Four protons and four neutrons in the 0f7/2 shell with an attraction in J = 4 pairs alone: bounds on the lowest I = 0, T = 0 level

Four protons and four neutrons occupy one j = 7/2 orbit, a finite basis of 16 states. In MeV,
H = −n₄,
where n_J counts the pairs of angular momentum J = 0, …, 7 (isospin 1 for even J, 0 for odd). The lowest level thus has as many J = 4 pairs as its quantum numbers permit. Bound E, the lowest of the six levels with total spin I = 0 and isospin T = 0.

Bounds are rounded outwards (lower ones down, upper ones up). Gaps and percentages come from the printed numbers.

⟨H⟩ depends only on the mean n_J ≥ 0, so minimizing it under any conditions that every state obeys bounds E from below. There are 8·7/2 = 28 pairs, so E ≥ 28·(−1) = −28. Written as a sum over pairs, T² fixes Y = n₀ + n₂ + n₄ + n₆ at T(T + 1)/2 + 3·8·6/8 = 18. Likewise I² fixes X = 2 n₁ + 6 n₂ + 12 n₃ + 20 n₄ + 30 n₅ + 42 n₆ + 56 n₇ at I(I + 1) + 8·6·j(j + 1) = 756. These sum rules give −18.00, at n₄ = 18, n₅ = 82/13 and n₇ = 48/13.

The square of the rank-k multipole operator (k = 2, …, 7) can't be negative. Recoupled into pairs, it is G_k = 8 + 2 Σ R_k(J) n_J ≥ 0, with R_k(J) = −8(−1)^J{7/2 7/2 J; 7/2 7/2 k} (a 6j symbol). The isovector one (k ≥ 1) is G′_k = 24 + 2 (Σ_(J even) − 3 Σ_(J odd)) R_k(J) n_J ≥ 0. The SO(5) quasi-spin Casimir gives n₀ = [(8 − v)(14 − v)/4 + t(t + 1)]/8 at seniority v and reduced isospin t. State counting allows (v, t) = (0, 0), (4, 0), (6, 1) and (8, 0), with n₀ = 7/2, 5/4, 3/4 and 0, so n₀ ≤ 7/2.

Of these 14 inequalities the minimum violates five. Each step imposes the violated one that raises the bound most. Only the closest runners-up are named, and bounds come from the unrounded minima.
1. G₅ = 8 − (6006 n₀ + 286 n₁ − 3146 n₂ + 78 n₃ + 2678 n₄ − 2178 n₅ + 742 n₆ − 98 n₇)/3003 is −3.36 there. Imposing G₅ ≥ 0 gives E ≥ −15.86, at n₂ = 15/7, n₄ = 111/7, n₅ = 67/13 and n₇ = 63/13. In its place, G′₁ (which was −4.6) would give −17.19, G₆ (which was −2.4) would give −17.95 and G₂ (which was −7.2) would give no gain.
2. G₆ = 8 + (858 n₀ − 286 n₁ − 286 n₂ + 442 n₃ − 286 n₄ + 106 n₅ − 22 n₆ + 2 n₇)/429 is −2.70 there. Imposing G₆ ≥ 0 gives E ≥ −15.16, at n₀ ≈ 0.0522, n₄ ≈ 15.15, n₅ ≈ 8.63, n₆ ≈ 2.80 and n₇ ≈ 1.37. In its place, G′₁ (which was −12) would give −15.55 and G₂ (which was −1.4) would give −15.67.
3. G₂ = 8 + (210 n₀ + 170 n₁ + 98 n₂ + 10 n₃ − 70 n₄ − 110 n₅ − 70 n₆ + 98 n₇)/105 is −11.6 there. Imposing G₂ ≥ 0 gives E ≥ −14.10, at n₀ ≈ 0.7546, n₂ ≈ 2.137, n₄ ≈ 14.095, n₅ ≈ 5.434, n₆ ≈ 1.014 and n₇ ≈ 4.566. In its place, G′₅ (which was −9.2) would give −14.42.
4. G′₁ = 24 − (126 n₀ − 354 n₁ + 102 n₂ − 234 n₃ + 46 n₄ − 18 n₅ − 42 n₆ + 294 n₇)/63 is −10.3 there. Imposing G′₁ ≥ 0 gives E ≥ −13.84, at n₁ = 1/7, n₂ = 43/21, n₃ = 20/11, n₄ ≈ 13.83, n₅ = 330/91, n₆ = 70/33 and n₇ ≈ 4.41. In its place, G′₅ (which was −0.36) would give −14.09.
Now all 14 hold. The linear program's multipliers give a certificate, in which no term after the first is negative in this sector. Using Σ n_J = 28,
H = −1065/77 + (81/77) n₀ + (117/224) G₅ + (39/224) G₆ + (75/352) G₂ + (9/88) G′₁ + (3/14) (Y − 18) + (81/4312) (X − 756) ≥ −1065/77.
Leaving out one group at a time, the linear program falls to −17.19 without the odd-rank G_k, to −14.73 without the even-rank G_k and to −14.10 without the G′_k, and can spare seniority.

Trial states in this sector bound E from above. The one of seniority 0, with n_J ≈ 3.50, 0.83, 2.69, 1.94, 4.83, 3.06, 6.98, 4.17, gives E ≤ −4.83. One of greatest G₂, with n_J ≈ 2.67, 1.38, 4.22, 1.78, 4.48, 1.69, 6.62, 5.14, gives E ≤ −4.48. The best I = 0, T = 0 vector in 390 determinants (0.1 s), with n_J ≈ 0.29, 1.44, 3.11, 1.47, 8.79, 3.85, 5.81, 3.24, gives E ≤ −8.79. The best vector's excess of 5.05 MeV over −13.84 comes from the certificate's terms (multiplier times value in the unrounded state), led by (117/224)·4.13 for G₅ (43%), (9/88)·15.3 for G′₁ (31%), (75/352)·3.22 for G₂ (14%), (39/224)·1.86 for G₆ (6%) and (81/77)·0.288 for n₀ (6%).

For O of the form a†a†a† (T1) or a†a†a (T2), the three-body terms of O†O + OO† ≥ 0 cancel, which leaves 37 matrix conditions on the n_J, of size ≤ 8. Step 4 violates 18, above all T2 at rank 11/2 and isospin 1/2. That one implies −69 n₀ + 43 n₁ + 121 n₂ + 27 n₃ − 58 n₄ + 27 n₅ + 37 n₇ ≥ 0, where step 4 has −238, and this cut alone gives −12.20. With all 37, a minimum (uncertified) has n_J ≈ 0.03, 0.41, 2.92, 2.41, 11.27, 2.96, 3.78, 4.21.
conditions | E ≥ | gap | time
sum rules | −18.00 | 307% | <1 ms
linear program | −13.84 | 168% | 1 ms
+ T1 | −11.91 | 104% | 20 ms
+ T2 | −11.28 | 83% | 40 ms
Gaps to the upper bound are shares of the 3.00 MeV of binding below −5.79, the mean energy of all T = 0 states. So −11.28 ≤ E ≤ −8.79 MeV, with the lower bound from the T2 row, whose own certificate isn't printed.

Nearby spins have these numbers of levels, two lower bounds and upper bound.
I | levels | linear program | + T1, T2 | E ≤
0 | 6 | −13.84 | −11.28 | −8.79
1 | 3 | −13.80 | −11.28 | −7.71
2 | 13 | −13.72 | −11.26 | −10.95
3 | 9 | −13.61 | −11.25 | −8.77
4 | 18 | −13.46 | −11.20 | −10.58
5 | 12 | −13.27 | −11.00 | −9.17
6 | 17 | −13.05 | −10.76 | −8.76
7 | 11 | −12.78 | −10.45 | −9.16
The lowest T = 0 level lies at or below −10.95. Run on all 16 possible spins, listed or not, the linear program leaves I ≤ 11 for it, the least bound among the rest being −10.86 at I = 12. Adding T1 and T2 leaves I ≤ 5, the least bound among the rest being −10.86 at I = 12, where only the linear program was run.